Sharing out the kinetic energy in H₅⁴⁺ as a square pyramid

Nuclei 1–4 (charge 1) are at height z = 0, 2.1 from the z axis, at azimuths 0°, 90°, 180° and 270°; nucleus 5 (charge 1) is at (0,0,3.6). They are held fixed. An electron in ℝ³, at distances r₁, …, r₅ from them, has H = −½Δ − 1/r₁ − … − 1/r₅ in atomic units. How well do fragments of fewer than 5 nuclei bound its ground energy E from below?

Bounds are rounded outwards (lower ones down, upper ones up). Gaps, and the percentages of them closed, come from the printed bounds.

The point group C₄v makes the sites within {1–4} equivalent. The distances are
site | to 1 | to 2 | to 3 | to 4 | to 5
1 | 0 | 2.97 | 4.2 | 2.97 | 4.17
5 | 4.17 | 4.17 | 4.17 | 4.17 | 0

If H is an average of Hamiltonians with charges on fewer sites, E is at least the average of their ground energies, since H's ground state is a trial state for each of these fragments. If each fragment's weight is shared among its images under C₄v, it's enough to match the total charges 4 on {1–4} and 1 on {5}. Single atoms do best with charge 5 each and the weights 4/5 and 1/5, which gives E ≥ −12.5. For more sites, a search with linear programs picks weights, and charges in steps of 0.5. Pairs are certified in spheroidal coordinates, larger fragments by Birman–Schwinger.

With nearest-neighbour pairs:
−½Δ − 2.5/r₁ − 2.5/r₂ (sites 2.97 apart) ≥ −3.992, weight 3/5
−½Δ − 2.5/r₁ − 2.5/r₅ (sites 4.17 apart) ≥ −3.728, weight 2/5
The charges add up: (3/5)(5) + (2/5)(2.5) = 4 on {1–4}; (2/5)(2.5) = 1 on {5}. So E ≥ −(3/5)(3.992) − (2/5)(3.728) ≥ −3.887.

With all pairs:
−½Δ − 2.5/r₁ − 2.5/r₃ (sites 4.2 apart) ≥ −3.723, weight 3/5
−½Δ − 2.5/r₁ − 2.5/r₅ (sites 4.17 apart) ≥ −3.728, weight 2/5
The charges add up: (3/5)(5) + (2/5)(2.5) = 4 on {1–4}; (2/5)(2.5) = 1 on {5}. So E ≥ −(3/5)(3.723) − (2/5)(3.728) ≥ −3.725.

With triples:
−½Δ − 2/r₁ − 2/r₂ − 2/r₃ (sites 2.97, 4.2, 2.97 apart) ≥ −3.390, weight 1/3
−½Δ − 1.5/r₁ − 1.5/r₃ − 1.5/r₅ (sites 4.2, 4.17, 4.17 apart) ≥ −1.903, weight 2/3
The charges add up: (1/3)(6) + (2/3)(3) = 4 on {1–4}; (2/3)(1.5) = 1 on {5}. So E ≥ −(1/3)(3.390) − (2/3)(1.903) ≥ −2.399.

With quadruples:
−½Δ − 1.5/r₁ − 1.5/r₂ − 1.5/r₃ − 1.5/r₄ (sites 2.97, 4.2, 2.97, 2.97, 4.2, 2.97 apart) ≥ −2.691, weight 1/5
−½Δ − 1/r₁ − 1/r₂ − 1/r₃ − 1/r₅ (sites 2.97, 4.2, 4.17, 2.97, 4.17, 4.17 apart) ≥ −1.519, weight 2/5
−½Δ − 1.5/r₁ − 1/r₂ − 1.5/r₃ − 1.5/r₅ ≥ −2.273, weight 2/5
The charges add up: (1/5)(6) + (2/5)(3) + (2/5)(4) = 4 on {1–4}; (2/5)(1) + (2/5)(1.5) = 1 on {5}. So E ≥ −(1/5)(2.691) − (2/5)(1.519) − (2/5)(2.273) ≥ −2.055.

All 5 nuclei together, with 17 Sturmian shells each, give −1.8736 ≤ E ≤ −1.8710 in 3.0 s. Gaps are measured from −1.8710.
fragments | site sets tried | lower | gap/(−E) | previous gap closed | added time
atoms | 2 | −12.5 | 568% | – | –
nearest-neighbour pairs | 2 | −3.887 | 108% | 81% | 0.1 s
all pairs | 3 | −3.725 | 99% | 8% | 70 ms
triples | 3 | −2.399 | 28% | 72% | 9.0 s
quadruples | 2 | −2.055 | 9.8% | 65% | 7.3 s

By weight, the chosen pairs are 4.19 apart, against 3.70 over all 10 pairs. Searching again without one pair and its equivalents takes −3.725 to −4.978 for {1,5} and −3.887 for {1,3}. The pair bound lets each fragment choose its own state, with these uncertified moments:
state | ⟨−½Δ⟩ | ⟨1/r⟩ at 1–4 | ⟨1/r⟩ at 5
{1,3}, charges 2.5, 2.5 | 3.11 | 1.37 | –
{1,5}, charges 2.5, 2.5 | 3.11 | 1.37 | 1.37
all 5 | 0.40 | 0.496 | 0.285
On average they pay 3.11 of kinetic energy for 6.84 of attraction, where the real state pays 0.40 for 2.3.

The nuclei repel by at least 2.782, so the −2.399 from triples, unlike the atoms' bound, puts this geometry above −0.5, the energy of hydrogen and 4 distant bare nuclei.